Landau levels with both Rashba and Dresselhaus coupling

An electron in the continuum plane has H = ½π² + 0.6(σ_xπ_y − σ_yπ_x) + 0.8(σ_xπ_x − σ_yπ_y) − ½σ_z, with π = p + (−y, x) for a field B = 2, Pauli matrices σ and ħ = m = e = 1. With n the Landau index, the parity (−1)ⁿσ_z is conserved. Enclose E, the third Landau level of parity +1.

Bounds, including intermediate ones, are rounded outwards (lower ones down, upper ones up). Relative gaps and percentages come from the printed numbers.

The state (n, σ_z) has energy 2(n + ½) − ½σ_z. The Rashba term joins (n, ↑) to (n + 1, ↓), with the squared element 2·2·0.6²(n + 1) = 1.44(n + 1). The Dresselhaus term joins (n, ↓) to (n + 1, ↑), with 2.56(n + 1). The sector is a chain with energies aᵢ and bonds bᵢ from i to i + 1:
i | n, spin | aᵢ | bᵢ²
0 | 0, ↑ | 0.5 | 1.44
1 | 1, ↓ | 3.5 | 5.12
2 | 2, ↑ | 4.5 | 4.32
3 | 3, ↓ | 7.5 | 10.24
4 | 4, ↑ | 8.5 | 7.2
5 | 5, ↓ | 11.5 | 15.36
6 | 6, ↑ | 12.5 | 10.08
7 | 7, ↓ | 15.5 | 20.48
8 | 8, ↑ | 16.5 | 12.96
9 | 9, ↓ | 19.5 | 25.6
10 | 10, ↑ | 20.5 | 15.84
11 | 11, ↓ | 23.5 | 30.72

Cutting the chain gives upper bounds. For lower bounds, Cauchy–Schwarz trades each bond b of the tail for shifts −w and −b²/w of its two sites. If the tail then stays above ε, there are at most as many levels below ε as negative pivots dᵢ = aᵢ − ε − bᵢ²/dᵢ₊₁.

Keep 5 sites, with w alternating between 1.4 and 2.2 from b₄ on. Site 5 becomes 11.5 − 2.2 − 7.2/1.4 ≥ 4.15, and site 6 becomes 12.5 − 1.4 − 15.36/2.2 ≥ 4.11. Every two sites these rise by 1.9 and 1.7. At ε = 4.04:
  d₄ = 4.46 − 1.4 ≈ 3.06
  d₃ = 3.46 − 10.24/3.06 ≈ 0.1136
  d₂ = 0.46 − 4.32/0.1136 ≈ −37.57
  d₁ = −0.54 + 5.12/37.57 ≈ −0.4037
  d₀ = −3.54 + 1.44/0.4037 ≈ 0.027
With two negative pivots, E ≥ 4.04. The plain cut at ε = 4.47 has
  d₄ = 4.03
  d₃ = 3.03 − 10.24/4.03 ≈ 0.48906
  d₂ = 0.03 − 4.32/0.48906 ≈ −8.803
  d₁ = −0.97 + 5.12/8.803 ≈ −0.3884
  d₀ = −3.97 + 1.44/0.3884 ≈ −0.26
With three negative pivots, E ≤ 4.47.

Keep 10 sites, with w alternating between 1.7 and 0.9 from b₉ on. Site 10 becomes 20.5 − 0.9 − 25.6/1.7 ≥ 4.541176, and site 11 becomes 23.5 − 1.7 − 15.84/0.9 ≥ 4.200000. Every two sites these rise by 0.99 and 0.80. At ε = 4.061401:
  d₉ = 15.438599 − 1.7 ≈ 13.738599
  d₈ = 12.438599 − 12.96/13.738599 ≈ 11.495271372
  d₇ = 11.438599 − 20.48/11.495271372 ≈ 9.656996867
  d₆ = 8.438599 − 10.08/9.656996867 ≈ 7.3947962382
  d₅ = 7.438599 − 15.36/7.3947962382 ≈ 5.3614626591
  d₄ = 4.438599 − 7.2/5.3614626591 ≈ 3.09568187872
  d₃ = 3.438599 − 10.24/3.09568187872 ≈ 0.13076557229
  d₂ = 0.438599 − 4.32/0.13076557229 ≈ −32.59761936
  d₁ = −0.561401 + 5.12/32.59761936 ≈ −0.404334315
  d₀ = −3.561401 + 1.44/0.404334315 ≈ 0.0000083
With two negative pivots, E ≥ 4.061401. The plain cut at ε = 4.061440 has
  d₉ = 15.43856
  d₈ = 12.43856 − 12.96/15.43856 ≈ 11.59910347
  d₇ = 11.43856 − 20.48/11.59910347 ≈ 9.672906296
  d₆ = 8.43856 − 10.08/9.672906296 ≈ 7.396474024
  d₅ = 7.43856 − 15.36/7.396474024 ≈ 5.361894828
  d₄ = 4.43856 − 7.2/5.361894828 ≈ 3.095751118
  d₃ = 3.43856 − 10.24/3.095751118 ≈ 0.130800555
  d₂ = 0.43856 − 4.32/0.130800555 ≈ −32.5888228
  d₁ = −0.56144 + 5.12/32.5888228 ≈ −0.404330919
  d₀ = −3.56144 + 1.44/0.404330919 ≈ −0.00000076
With three negative pivots, E ≤ 4.061440.

In exact arithmetic, with gaps relative to the cyclotron energy 2:
sites | first w | lower | upper | relative gap | seconds
3 | 2.4 | 2.6 | 6.5 | 2.0 | 0.03
4 | 3.7 | 3.7 | 5.5 | 0.90 | 0.03
5 | 1.4 | 4.04 | 4.47 | 0.22 | 0.03
6 | 2.1 | 4.05 | 4.19 | 0.070 | 0.03
8 | 1.8 | 4.0613 | 4.0650 | 0.0019 | 0.04
10 | 1.7 | 4.061401 | 4.061440 | 2.0e-5 | 0.03
12 | 1.6 | 4.06140261 | 4.06140282 | 1.1e-7 | 0.03
15 | 0.84 | 4.06140262286 | 4.06140262290 | 2.0e-11 | 0.04

The eigenstate's weights on sites 0 to 9 are about 0.0279, 0.2460, 0.0012, 0.2994, 0.3200, 0.0801, 0.0225, 0.0024, 3.8e-4 and 2.6e-5 (uncertified). They give ⟨σ_z⟩ ≈ −0.256. Second-order perturbation theory from site 2 gives 4.5 + 5.12/1 − 4.32/3 ≈ 8.180, which is above the best upper bound by 206% of 2.

The first three levels of each parity:
parity | level | lower | upper
+1 | 1 | −0.12059 | −0.12058
+1 | 2 | 1.71310 | 1.71311
+1 | 3 | 4.06140 | 4.06141
−1 | 1 | 0.04347 | 0.04348
−1 | 2 | 2.27145 | 2.27146
−1 | 3 | 3.91874 | 3.91875
The ground level has parity +1, and the first gap lies between 0.16405 and 0.16407, against 1 without spin–orbit coupling.